Saturation field of competing exchange on a modulated face-centred cubic lattice, J = (1, 0.5, −1)

Spins 1/2 sit on an infinite face-centred cubic lattice with a periodic pattern of couplings. Its 3D cell has two sites (A, B), and A(1,0,0) is A shifted by (1,0,0) cells. Each cell's twelve bonds form three symmetry classes:
class 1, J₁ = 1: A–A(1,0,0), A–A(0,1,0), A–A(1,−1,0) (making sheets)
class 2, J₂ = 0.5: A–B, A–B(0,1,0), A–B(0,0,1), A–B(−1,1,0), A–B(1,0,1), A–B(0,1,1) (making a connected net)
class 3, J₃ = −1: B–B(1,0,0), B–B(0,1,0), B–B(1,−1,0) (making sheets)
H = Σ J Sᵢ·Sⱼ − h Σ Sᶻᵢ counts each bond once, with ħ = 1. Bound h*, the least h at which the fully polarized state is a ground state.

Bounds are rounded outwards (lower ones down, upper ones up), and a tiny safety margin can shift even round values. Gaps come from the printed bounds.

Let p₁, p₂, p₃ average the singlet projector Π = 1/4 − S·S by class, and n average ν = 1/2 − Sᶻ. A cell's energy exceeds the polarized state's by −3p₁ − 3p₂ + 3p₃ + 2hn. Since 0 ≤ Πᵢⱼ ≤ νᵢ + νⱼ, and the antiferromagnetic couplings sum to 9 at A and 3 at B, h* ≤ 9.

Give a magnon, or one flipped spin, the amplitudes u = 12, 1 on A, B, changing sign with each step along the second or third axis. A bond's Π is then (Δu)²/2, and by class Σ(Δu)² is 2 × 24² = 1152, 2 × 11² + 4 × 13² = 918 and 2 × 2² = 8. So h* ≥ (1152 + 0.5 × 918 − 8)/(2 × 145) = 1603/290 > 5.527.

This optimized state lies below the polarized one for h under its entry, by interval arithmetic.
state | h* ≥
one magnon, with Bloch phases (120°, −120°, 0°) per cell | 6.000
A search for compact bound states of two, three or four magnons found none that beats one magnon.

Spread the coefficients of −3p₁ − 3p₂ + 3p₃ + 2hn over a cluster to make an operator W, perhaps with added terms whose weights cancel over equivalent places. If W ≥ 0, then summing its symmetry copies shows that no state lies below the polarized one, so h* ≤ h. Here is one of 12 clusters tried with tuned weights, the best trade-off of bound and simplicity in its size range:
I, a triangle with three of its 22 neighbours: A, B, A(0,−1,0), A(1,−1,0), B(0,1,0), B(0,−1,0)
The table has the best h at which a search by Newton's method certified each, to 0.001, with the number of free weights in brackets.
cluster | sites | equal weights | tuned weights | added pair terms | added three-site terms | gap relative to 6.000 | seconds
I | 6 | 6.405 | 6.001 (5) | 6.001 (11) | 6.001 (17) | 0.017% | 0.4

At h = 6.01, number the sites of I from 1 to 6 and share out these weights evenly:
Π, class 1, total −3: −1 over 1–3; −2 over 1–4, 3–4
Π, class 2, total −3: −2 over 1–2, 2–3; 0 over 1–5, 3–6; −1 over 2–4
Π, class 3, total 3: 3 over 2–5, 2–6
ν, A sites, total 6.01: 4.01 over 1, 3; 2 over 4
ν, B sites, total 6.01: 1.91 over 2; 4.1 over 5, 6
With 1 to 6 flipped spins, W's lowest levels are 0.0017, 1.2, 3.3, 5.3, 8.0, 12. Interval Cholesky factorization proves W ≥ 0.0016 outside the polarized state, where it vanishes, so h* ≤ 6.01. The table's 6.001 comes from a separate certificate at that h, with the weights tuned to seven decimals.

The best upper bound is the table's entry for I with tuned weights, whose certificate isn't printed. So 6.000 ≤ h* ≤ 6.001. The two sides are only 0.001 apart.